Ground state of a quantum graph with one independent loop and seven Dirichlet ends

The wires are AB, AC, BD, CE, EG, EH, GI, BO, CO, DO, GO, IO of length 1; DF, HI, HJ, AO, HO of length 2. On each, the Hamiltonian is −d²/dx². At an end marked O, ψ = 0. At the vertices A to J, ψ is continuous and its outgoing slopes add up to zero. Bound the lowest level λ₁.

Bounds are rounded outwards (lower ones down, upper ones up), and the tabulated energies are rounded up. Gaps come from the printed bounds.

The total length is 22, and cutting DF or HJ would isolate a part from O, so rearrangement onto an interval with one free end gives λ₁ ≥ π²/1936 ≥ 0.00509.

The torsion function w solves −w″ = 1. Its vertex values, named after the vertices, obey Σ(own − neighbour's)/ℓ = Σℓ/2, summed over a vertex's wires, of lengths ℓ:

5A − 2B − 2C = 4
−2A + 6B − 2D = 3
−2A + 6C − 2E = 3
−2B + 5D − F = 4
−2C + 6E − 2G − 2H = 3
−D + F = 2
−2E + 6G − 2I = 3
−2E + 5H − I − J = 7
−2G − H + 5I = 4
−H + J = 2

So (A, B, C, D, E, F, G, H, I, J) = (1400, 1148, 1372, 1309, 1981, 2289, 1384, 2452, 1436, 3432)/490.

wire | ℓ | w, with x from the first end | maximum | ∫w | ∫w²
AB | 1 | 20/7 − x/70 − x²/2 | 20/7 at A | 2.683 | 7.22
AC | 1 | 20/7 + 31x/70 − x²/2 | 2.955 at x = 31/70 | 2.912 | 8.48
BD | 1 | 82/35 + 29x/35 − x²/2 | 2.686 at x = 29/35 | 2.590 | 6.72
CE | 1 | 14/5 + 61x/35 − x²/2 | 4.043 at E | 3.505 | 12.41
DF | 2 | 187/70 + 2x − x²/2 | 4.671 at F | 8.010 | 32.79
EG | 1 | 283/70 − 176x/245 − x²/2 | 4.043 at E | 3.517 | 12.49
EH | 1 | 283/70 + 358x/245 − x²/2 | 5.004 at H | 4.607 | 21.30
GI | 1 | 692/245 + 297x/490 − x²/2 | 3.008 at x = 297/490 | 2.961 | 8.77
HI | 2 | 1226/245 − 9x/245 − x²/2 | 5.004 at H | 8.601 | 37.75
HJ | 2 | 1226/245 + 2x − x²/2 | 7.004 at J | 12.675 | 81.04
AO | 2 | 20/7 − 3x/7 − x²/2 | 20/7 at A | 74/21 | 7.61
BO | 1 | 82/35 − 129x/70 − x²/2 | 82/35 at B | 1.255 | 2.03
CO | 1 | 14/5 − 23x/10 − x²/2 | 14/5 at C | 1.483 | 2.86
DO | 1 | 187/70 − 76x/35 − x²/2 | 2.671 at D | 1.419 | 2.61
GO | 1 | 692/245 − 1139x/490 − x²/2 | 2.824 at G | 1.496 | 2.90
HO | 2 | 1226/245 − 368x/245 − x²/2 | 5.004 at H | 5.671 | 20.30
IO | 1 | 718/245 − 1191x/490 − x²/2 | 2.931 at I | 1.549 | 3.12

For a positive function, the least value of −w″/w is a lower bound (Barta), so λ₁ ≥ 1/max w ≥ 0.1427. As a trial state, w gives λ₁ ≤ ∫w/∫w² ≈ 68.46/270.4, at most 0.2532.

Grounding one more vertex (ψ = 0 there) gives a lowest level of at most λ₂. The new torsion function peaks at 6.678 for A, 6.877 for B, 304/49 for C, 6.946 for D, 230/49 for E, 6.980 for F, 5.916 for G, 4.580 for H, 5.789 for I and 4.637 for J. With H grounded it has A = 3668/1529, B = 3302/1529, C = 2810/1529, D = 7889/3058, E = 4937/3058, F = 14005/3058, G = 2302/1529, I = 2144/1529, J = 2 and peaks at F, so Barta gives λ₂ ≥ 0.218.

With more digits, the energy of w is 68.457/270.41 ≈ 0.25316, and its variance is 22/270.41 − 0.25316² ≈ 0.017268. Temple's inequality needs λ₂ above that energy, so 0.218 is of no use with w. Each further step solves −v″ = w and replaces w by v. The table gives its energy and variance, and Temple's bound both with λ₂ ≥ 0.218 and with λ₂ ≥ 0.322, which an exact count of levels proves.

step | upper | variance | lower, with 0.218 | with 0.322 | smaller gap/upper | time so far
1 | 0.253163 | 0.017268 | no bound | 0.0023 | 99% | <1 ms
2 | 0.23283 | 0.00143 | no bound | 0.2167 | 6.9% | 3 ms
3 | 0.22782 | 0.00042 | no bound | 0.2233 | 2.0% | 5 ms
4 | 0.2259 | 0.000174 | no bound | 0.2240 | 0.84% | 7 ms

With the bound on λ₂ at 1.43 times the last energy, this converges slowly. On a wire of length ℓ, a solution of energy k² is fixed by its end values, which allows an exact count. The number of levels below k² is Σ⌊kℓ/π⌋ plus the number of negative Gaussian pivots of the vertex matrix with diagonal Σ cot kℓ and off-diagonals −1/sin kℓ.

Here every kℓ is below π, so only the pivots count.

k | pivots, A to J | count
0.4734 | 4.62, 4.82, 4.59, 3.58, 4.79, 0.294, 4.85, 2.89, 2.65, 0.00044 | 0
0.4735 | 4.62, 4.81, 4.59, 3.58, 4.79, 0.294, 4.85, 2.89, 2.65, −0.00013 | 1

The count alone gives 0.224107 ≤ λ₁ ≤ 0.224203.